A two-dimensional donor in a disc with a magnetic field and a flux line: local-energy bounds

In effective atomic units, H = ½(−i∇ + A)² − 2/r acts in the 2D continuum region r < 3, with ψ = 0 at r = 3. The vector potential A_φ = 0.125r + 0.5/r describes a uniform field B = 0.25 and a line of 0.5 flux quanta at the centre. States go as e^(imφ). The wave function is regular at r = 0. Bound E, the lowest level with m = −1, from both sides. Levels are counted within that sector.

Bounds, including intermediate ones, are rounded outwards (lower ones down, upper ones up). Gaps and shortfalls come from the printed numbers.

Here ½(m/r + A_φ)² = 0.125/r² − 0.0625 + 0.0078125r², so the kinetic energy has angular momentum 1/2. The terms −0.0625 + 0.0078125r² are at least −0.0625. Removing the wall at r = 3 lowers every level, to the Coulomb level n = 1/2 + 1/2 = 1, so E ≥ −2²/(2·1²) − 0.0625 ≥ −2.063. The tangent 2/r ≤ (1/8)/r² + 8 turns the empty cavity's Bessel order 1/2 into 0. That function's first positive zero exceeds 2.404, so E ≥ 2.404²/18 − 8 − 0.0625 ≥ −7.742.

Put r = 3x and write the radial function as r^(1/2) f(x). On 0 < x < 1,
  Hf = [−64x f″ − 128f′ − (768 + 72x − 81x³)f]/(1152x).
The boundary condition is f(1) = 0. If f > 0 inside, E lies between the extremes of the local energy e = Hf/f (Barta). For e to stay finite, f needs f′(0) = −6f(0) (the cusp) and f″(1) = −2f′(1).

For f = a₀ + a₁x + a₂x² + a₃x³ that means 6a₀ + a₁ = 0, a₀ + a₁ + a₂ + a₃ = 0 and a₁ + 3a₂ + 6a₃ = 0, so f = 1 − 6x + 8x² − 3x³ = (1 − x)(1 − 5x + 3x²). It has a zero between 0 and 1/2, since f(1/2) = −3/8, and gives no bound.

Degree 7 allows:
  f = (1 − x)(42 − 210x + 504x² − 704x³ + 583x⁴ − 265x⁵ + 51x⁶) = 42 − 252x + 714x² − 1208x³ + 1287x⁴ − 848x⁵ + 316x⁶ − 51x⁷,
  f′ = −252 + 1428x − 3624x² + 5148x³ − 4240x⁴ + 1896x⁵ − 357x⁶,
  f″ = 1428 − 7248x + 15444x² − 16960x³ + 9480x⁴ − 2142x⁵,
  1152x·Hf = −83664x + 397536x² − 767622x³ + 706308x⁴ − 232974x⁵ − 96696x⁶ + 120663x⁷ − 65016x⁸ + 25596x⁹ − 4131x¹⁰,
  e = (−27888 + 104624x − 151250x² + 84186x³ + 6528x⁴ − 25704x⁵ + 14517x⁶ − 7155x⁷ + 1377x⁸)/(16128 − 80640x + 193536x² − 270336x³ + 223872x⁴ − 101760x⁵ + 19584x⁶).
Expand both polynomials in x^j(1 − x)^(8 − j):
j | numerator | denominator | ratio
0 | −27888 | 16128 | −1.729
1 | −118480 | 48384 | −2.449
2 | −199746 | 80640 | −2.477
3 | −187938 | 100608 | −1.868
4 | −131612 | 81792 | −1.609
5 | −82620 | 41856 | −1.974
6 | −34077 | 15360 | −2.219
7 | −6427 | 3456 | −1.860
8 | −765 | 384 | −1.992
The denominators are positive, so f has no other zero and e is a weighted mean of the ratios. Rows 2 and 4, rounded outwards, prove −2.478 ≤ E ≤ −1.609. Subdivision sharpens that to −2.158 ≤ E ≤ −1.729, with e least near x = 0.32.

Degree 9 allows:
  f = (1 − x)(86 − 430x + 1105x² − 1872x³ + 2244x⁴ − 1897x⁵ + 1075x⁶ − 365x⁷ + 56x⁸) = 86 − 516x + 1535x² − 2977x³ + 4116x⁴ − 4141x⁵ + 2972x⁶ − 1440x⁷ + 421x⁸ − 56x⁹,
  f′ = −516 + 3070x − 8931x² + 16464x³ − 20705x⁴ + 17832x⁵ − 10080x⁶ + 3368x⁷ − 504x⁸,
  f″ = 3070 − 17862x + 49392x² − 82820x³ + 89160x⁴ − 60480x⁵ + 23576x⁶ − 4032x⁷,
  1152x·Hf = −199344x + 1144608x² − 3085698x³ + 4962180x⁴ − 4980465x⁵ + 2935479x⁶ − 714636x⁷ − 232509x⁸ + 253428x⁹ − 112608x¹⁰ + 34101x¹¹ − 4536x¹²,
  e = (−66448 + 315088x − 713478x² + 940582x³ − 719573x⁴ + 258920x⁵ + 20708x⁶ − 56795x⁷ + 27681x⁸ − 9855x⁹ + 1512x¹⁰)/(33024 − 165120x + 424320x² − 718848x³ + 861696x⁴ − 728448x⁵ + 412800x⁶ − 140160x⁷ + 21504x⁸).
Expand both polynomials in x^j(1 − x)^(10 − j):
j | numerator | denominator | ratio
0 | −66448 | 33024 | −2.012
1 | −349392 | 165120 | −2.116
2 | −867846 | 424320 | −2.045
3 | −1397834 | 694272 | −2.013
4 | −1599571 | 775680 | −2.062
5 | −1304872 | 624768 | −2.089
6 | −754369 | 368640 | −2.046
7 | −316989 | 155520 | −2.038
8 | −95005 | 45696 | −2.079
9 | −17322 | 8448 | −2.050
10 | −1658 | 768 | −2.159
Rows 10 and 0 prove −2.159 ≤ E ≤ −2.012.

The next level in the sector is Δ ≈ 2.07 higher. Polynomials fitted to flatten e about a numerical solution's energy, checked exactly, give:
degree | lower | upper | gap/Δ | seconds
5 | −3.2 | 0.0 | 1.5 | 0.009
7 | −2.14 | −1.91 | 0.11 | 0.01
9 | −2.0582 | −2.0494 | 0.0043 | 0.02
11 | −2.05411 | −2.05387 | 1.2e-4 | 0.02
14 | −2.05398985 | −2.05398936 | 2.4e-7 | 0.03

At E ≈ −2.054 the eigenfunction's series begins 1 − 6x + 18.0x² − 35.9x³ + 53.8x⁴ − 64.7x⁵, and f/86 begins 1 − 6x + 17.8x² − 34.6x³ + 47.9x⁴ − 48.2x⁵. The printed f of degree 9 has ⟨r⟩ ≈ 0.7374, against 0.7381 for the eigenfunction (both uncertified). Its bounds are 0.071 Δ apart, while its mean energy is only 1.6e-6 Δ above E (from unrounded values). The comparison bounds fall short of the best upper bound by 0.0044 Δ (free atom) and 2.7 Δ (inverse-square tangent).

Local-energy bounds on the lowest level at five values of m:
m | lower | upper
1 | −0.0143 | −0.0142
0 | −1.9290 | −1.9289
−1 | −2.0540 | −2.0539
−2 | −0.3893 | −0.3892
−3 | 0.4368 | 0.4369
So E lies below every level of m = 1, 0, −2 and −3.